Temple and Schur bounds for V₄ as a square with coupled diagonals

Site 1 is V³⁺ (s = 1); sites 2, 3, 4 are V⁴⁺ (s = 1/2). H = Σ J Sᵢ·Sⱼ over 6 bonds (model values, cm⁻¹):
J = 150 on 2–3, 3–4
J = 100 on 2–4
J = 40 on 1–3
J = 20 on 1–2, 1–4
Bound E(S), the lowest energy of total spin S, and find the ground state's spin.

Bounds are rounded outwards (lower ones down, upper ones up), and the squared elements w and the terms of Schur's sum are rounded up. Errors and differences come from the printed numbers.

With S(…) summing spins, H is H₀ = 100 S₂·S₄ + 150 S(2,4)·S₃ + 20 S₁·S(2,3,4) plus V = 20 S₁·S₃. If S(2,4) and S(2,3,4) have spins a and b, H₀ has Kambe's levels ε = −25 a(a+1) + 65 b(b+1) + 10 S(S+1) − 151.25. Also 20 S₁·S₃ ≥ −20×(1/2)×(1 + 1) = −20.

By Weyl, a sector's nth level is at least its nth ε − 20; ρ is this bound for n = 2. Its first Kambe state has ⟨H⟩ = η ≥ E, where each bond of V adds J × projection factors × the dot product of the groups it joins. V's squared elements w to other states follow from 6j symbols, and only nonzero ones are listed. Temple gives E ≥ η − Σw/(ρ − η) if η < ρ. The Schur complement gives E ≥ L if L < ρ and Σ w/(ε − 20 − L) ≤ η − L.

S = 1/2, 3 multiplets: (a, b) = (1, 1/2) at ε = −145, (0, 1/2) at −95, (1, 3/2) at 50.
  η = −145 + 20×(−1/3)×(−1) = −415/3, between −138.3334 and −138.3333, and ρ = −115.
  To (1, 3/2) at 50: w = 20²×2/9 < 88.89
  Temple: E ≥ −138.3334 − 88.89/23.3333 ≥ −142.143.
  Schur: L = −138.86 works, as 88.89/168.86 ≤ 0.5265 ≤ 0.5266.

S = 3/2, 3 multiplets: (a, b) = (1, 1/2) at ε = −115, (0, 1/2) at −65, (1, 3/2) at 80.
  η = −115 + 20×(−1/3)×(1/2) = −355/3, between −118.33334 and −118.33333, and ρ = −85.
  To (1, 3/2) at 80: w = 20²×5/9 < 222.23
  Temple: E ≥ −118.33334 − 222.23/33.33333 ≥ −125.001.
  Schur: L = −119.571 works, as 222.23/179.571 ≤ 1.23757 ≤ 1.23766.

Diagonalization certifies −138.8496 ≤ E(1/2) ≤ −138.8495. Errors from that upper end, relative to η − E ≈ −138.3333 + 138.8495 = 0.5162, with Schur and Ritz keeping the lowest Kambe states exactly:
  Weyl: ≥ −165 (5066%)
  Temple: ≥ −142.143 (638%)
  1 to 2 states: ≥ −138.86 (2.0%), ≤ −138.3333 (100%)

For other spins Weyl gives E(5/2) ≥ 110 from (1, 3/2). So S = 1/2 is lowest, by between −119.571 + 138.8495 = 19.2785 and −118.33333 + 138.8496 = 20.51627 cm⁻¹.